Sharing out the kinetic energy in HeH₂³⁺ as a bent triatomic

Nuclei 1–3, of charges 2, 1, 1, are fixed in the xy plane with R₁₂ = 0.6, R₂₃ = 0.9 and an angle of 120° at 2, which the x axis bisects. An electron in ℝ³, at distances r₁, r₂, r₃ from them, has H = −½Δ − 2/r₁ − 1/r₂ − 1/r₃ in atomic units. How well do fragments of fewer than 3 nuclei bound its ground energy E from below?

Bounds are rounded outwards (lower ones down, upper ones up). Gaps, and the percentages of them closed, come from the printed bounds.

The point group is Cs, and no two sites are equivalent. The distances are
site | to 1 | to 2 | to 3
1 | 0 | 0.6 | 1.31
2 | 0.6 | 0 | 0.9
3 | 1.31 | 0.9 | 0

If H is an average of Hamiltonians with charges on fewer sites, E is at least the average of their ground energies, since H's ground state is a trial state for each of these fragments. Single atoms do best with charge 4 each and the weights 1/2, 1/4 and 1/4, which gives E ≥ −8. For more sites, a search with linear programs picks weights, and charges in steps of 0.25. Pairs are certified in spheroidal coordinates.

With nearest-neighbour pairs:
−½Δ − 3/r₁ − 0.25/r₂ (sites 0.6 apart) ≥ −4.891, weight 2/3
−½Δ − 2.5/r₂ − 3/r₃ (sites 0.9 apart) ≥ −7.671, weight 1/3
The charges add up: (2/3)(3) = 2 on {1}; (2/3)(0.25) + (1/3)(2.5) = 1 on {2}; (1/3)(3) = 1 on {3}. So E ≥ −(2/3)(4.891) − (1/3)(7.671) ≥ −5.818.

With all pairs:
−½Δ − 1.5/r₁ − 1.75/r₂ (sites 0.6 apart) ≥ −3.875, weight 2/9
−½Δ − 1.5/r₁ − 2/r₂ ≥ −4.413, weight 1/9
−½Δ − 1.75/r₁ − 1.75/r₂ ≥ −4.374, weight 2/9
−½Δ − 2.5/r₁ − 2.25/r₃ (sites 1.31 apart) ≥ −5.101, weight 4/9
The charges add up: (2/9)(1.5) + (1/9)(1.5) + (2/9)(1.75) + (4/9)(2.5) = 2 on {1}; (2/9)(1.75) + (1/9)(2) + (2/9)(1.75) = 1 on {2}; (4/9)(2.25) = 1 on {3}. So E ≥ −(2/9)(3.875) − (1/9)(4.413) − (2/9)(4.374) − (4/9)(5.101) ≥ −4.591.

All 3 nuclei together, with 12 Sturmian shells each, give −4.3888 ≤ E ≤ −4.3828 in 1.1 s. Gaps are measured from −4.3828.
fragments | site sets tried | lower | gap/(−E) | previous gap closed | added time
atoms | 3 | −8 | 83% | – | –
nearest-neighbour pairs | 2 | −5.818 | 33% | 60% | 0.3 s
all pairs | 3 | −4.591 | 4.8% | 85% | 0.2 s

By weight, the chosen pairs are 0.916 apart, against 0.937 over all 3 pairs. Searching again without one pair takes −4.591 to −5.818 for {1,3} and −5.285 for {1,2}. The pair bound lets each fragment choose its own state, with these uncertified moments:
state | ⟨−½Δ⟩ | ⟨1/r⟩ at 1 | ⟨1/r⟩ at 2 | ⟨1/r⟩ at 3
{1,2}, charges 1.5, 1.75 | 2.63 | 1.92 | 2.07 | –
{1,2}, charges 1.5, 2 | 2.97 | 1.93 | 2.24 | –
{1,2}, charges 1.75, 1.75 | 2.89 | 2.07 | 2.07 | –
{1,3}, charges 2.5, 2.25 | 2.79 | 2.01 | – | 1.28
all 3 | 2.6 | 2.12 | 1.78 | 0.938

The nuclei repel by at least 5.973, so the −5.818 from nearest-neighbour pairs, unlike the atoms' bound, puts this geometry above −2, the energy of He⁺ and 2 distant bare nuclei.